Casimir bounds for Fe₈ as a strip of 6 edge-sharing triangles

All 8 sites are Fe³⁺ (s = 5/2). H = Σ J Sᵢ·Sⱼ over 13 bonds (model values, cm⁻¹):
J = 40 on 1–2, 2–3, 3–4, 4–5, 5–6, 6–7, 7–8
J = 10 on 1–3, 2–4, 3–5, 4–6, 5–7, 6–8
Bound E₀, the lowest of its 1,679,616 energies, by splitting H into solvable pieces.

Bounds are rounded outwards (lower ones down, upper ones up). Gaps, the slack and its shares come from the printed numbers.

If H is a sum of pieces, E₀ is at least the sum of their lowest eigenvalues. S(A) sums the spins on the sites A, so S(A)² = Σ s(s+1) + 2Σ Sᵢ·Sⱼ. Two such spins of sizes a and b, coupled to c (written a ⊗ b → c), have S(A)·S(B) = [c(c+1) − a(a+1) − b(b+1)]/2. Images are under (1 8)(2 7)(3 6)(4 5).

Minimizing each bond, E₀ ≥ −7×40×(5/2)×(5/2 + 1) − 6×10×(5/2)×(5/2 + 1) = −2975. That would need S₃·S(1,2,4,5) = −4×8.75 = −35, below its minimum −27.5.

A star is a site with some of its neighbours. A linear program shares the couplings among stars:
  10 S₄·S(2,3,6) ≥ −10×(5/2)×(15/2 + 1) = −212.5; likewise S₅·S(3,6,7)
  40 S₂·S(1,3) ≥ −40×(5/2)×(5 + 1) = −600; likewise S₇·S(6,8)
  10 S₃·S(1,4) ≥ −10×(5/2)×(5 + 1) = −150; likewise S₆·S(5,8)
  20 S₄·S(3,5) ≥ −20×(5/2)×(5 + 1) = −300; likewise S₅·S(4,6)
Pairs in several pieces get their full J: 20 + 2×10 = 40 on 3–4; 2×20 = 40 on 4–5 (and pairs equivalent by symmetry). So E₀ ≥ −2×212.5 − 2×600 − 2×150 − 2×300 = −2525. No weights do better: ⟨Sᵢ·Sⱼ⟩ = −8.75 on 1–2, 3–4, 5–6, 7–8; −6.25 on 1–3, 2–3, 2–4, 3–5, 4–5, 4–6, 5–7, 6–7, 6–8 obeys all such inequalities at this energy. But it makes S(1,2,3)² = 26.25 + 2×(−8.75 − 2×6.25) = −16.25, below its minimum 0.75.

Adding triangles:
  5 S(1,2,3)² ≥ 5×(1/2)×(3/2) = 3.75; likewise S(6,7,8)²
  10 S₂·S(1,3) ≥ −10×(5/2)×(5 + 1) = −150; likewise S₇·S(6,8)
  5 S(2,3,4)² ≥ 5×(1/2)×(3/2) = 3.75; likewise S(5,6,7)²
  10 S₃·S(2,4) ≥ −10×(5/2)×(5 + 1) = −150; likewise S₆·S(5,7)
  5 S(3,4,5)² ≥ 5×(1/2)×(3/2) = 3.75; likewise S(4,5,6)²
  10 S₄·S(3,5) ≥ −10×(5/2)×(5 + 1) = −150; likewise S₅·S(4,6)
  20 S₁·S₂ ≥ −20×(5/2)×(5/2 + 1) = −175; likewise S₇·S₈
Pairs in several pieces get their full J: 20 + 2×10 = 40 on 1–2; 4×10 = 40 on 2–3, 3–4, 4–5 (and pairs equivalent by symmetry). Subtract the squares' s(s+1) terms, 90×8.75 = 787.5. So E₀ ≥ 2×3.75 − 2×150 + 2×3.75 − 2×150 + 2×3.75 − 2×150 − 2×175 − 787.5 = −2015. Bicliques such as S(1,4)·S(2,3) gain nothing.

S(A)², S(B)² and S(A)·S(B) commute, so mixed pieces are solvable too, bonded or not:
  20 S₂·S(1,3) + 5 S(1,3)² is least at 5/2 ⊗ 5 → 5/2: 20×(−15) + 5×30 = −150 [2 images]
  20 S₃·S(2,4) + 5 S(2,4)² is least at 5/2 ⊗ 5 → 5/2: 20×(−15) + 5×30 = −150 [2 images]
  20 S₄·S(3,5) + 5 S(3,5)² is least at 5/2 ⊗ 5 → 5/2: 20×(−15) + 5×30 = −150 [2 images]
  20 S₁·S₂ ≥ −20×(5/2)×(5/2 + 1) = −175; likewise S₇·S₈
Pairs in several pieces get their full J: 2×20 = 40 on 1–2, 2–3, 3–4, 4–5 (and pairs equivalent by symmetry). Subtract the squares' s(s+1) terms, 60×8.75 = 525. So E₀ ≥ −2×150 − 2×150 − 2×150 − 2×175 − 525 = −1775.

Any state's mean energy bounds E₀ from above. A collinear state with 2, 4, 6, 8 down frustrates 1–3, 2–4, 3–5, 4–6, 5–7, 6–8 and gives −7×250 + 6×62.5 = −1375. In a coupled state Sᵢ acts as gᵢS(A) (projection theorem), with g = 1 at first. Joining A to B adds the energy K times the product S(A)·S(B), where K = Σ J gᵢgⱼ over the bonds between them:
  Align S(1,3) to 5: g = 1/2, inner bonds 10×6.25 = 62.5.
  Align S(6,8) to 5: g = 1/2, inner bonds 10×6.25 = 62.5.
  S(6,8) with S₇, 5 ⊗ 5/2 → 5/2: product (8.75 − 30 − 8.75)/2 = −15, K = 2×40×(1/2) = 40, energy −600; g scales by (30 − 15)/8.75 = 12/7 and −5/7.
  S(1,3) with S₂, 5 ⊗ 5/2 → 5/2: product (8.75 − 30 − 8.75)/2 = −15, K = 2×40×(1/2) = 40, energy −600; g scales by (30 − 15)/8.75 = 12/7 and −5/7.
  S₄ with S(6,7,8), 5/2 ⊗ 5/2 → 5: product (30 − 8.75 − 8.75)/2 = 6.25, K = 10×(6/7) = 60/7, energy 375/7; g scales by 1/2 and 1/2.
  S(1,2,3) with S₅, 5/2 ⊗ 5/2 → 5: product (30 − 8.75 − 8.75)/2 = 6.25, K = 10×(6/7) = 60/7, energy 375/7; g scales by 1/2 and 1/2.
  S(1,2,3,5) with S(4,6,7,8), 5 ⊗ 5 → 0: product (0 − 30 − 30)/2 = −30, K = 2×10×(−5/14)×(1/2) + 2×40×(3/7)×(1/2) + 40×(1/2)×(1/2) = 165/7, energy −4950/7.
So E₀ ≤ 2×62.5 − 2×600 + 2×375/7 − 4950/7 = −1675, with S = 0.

method | certified E₀ | relative gap to −1722.1
13 bonds | ≥ −2975.0 | 73%
+ 54 stars | ≥ −2525.0 | 47%
+ 6 triangles | ≥ −2015.0 | 17%
+ 5 bicliques | ≥ −2015.0 | 17%
8 pieces as above | ≥ −1775.0 | 3.1%
SDP, ⟨O†O⟩ ≥ 0 for O linear in the spins (16 moments, <0.1 s) | ≥ −1925.1 | 12%
SDP, O quadratic (230 moments, 0.1 s) | ≥ −1727.9 | 0.34%
collinear | ≤ −1375.0 | 20%
coupled | ≤ −1675.0 | 2.7%
matrix-product state (63 multiplets kept, S = 0, 0.8 s) | ≤ −1722.1 | 0

Uncertified ⟨Sᵢ·Sⱼ⟩, averaged over images, in the matrix-product state (coupled state in brackets): −7.85 (−7.50) on 1–2, 5.50 (6.25) on 1–3, −6.66 (−7.50) on 2–3, 4.80 (5.36) on 2–4, −7.39 (−6.43) on 3–4, 5.09 (5.36) on 3–5, −6.94 (−7.50) on 4–5. The last split's slack, −1722.1 + 1775 = 52.9, divides among its pieces by how far their means in that state (from unrounded correlations) exceed their minima:
piece | mean | minimum | share with images
20 S₁·S₂ | −157.1 | −175 | 68%
20 S₃·S(2,4) + 5 S(2,4)² | −145.5 | −150 | 17%
20 S₂·S(1,3) + 5 S(1,3)² | −147.8 | −150 | 8%
20 S₄·S(3,5) + 5 S(3,5)² | −148.3 | −150 | 6%
Rounding makes the shares total 99%.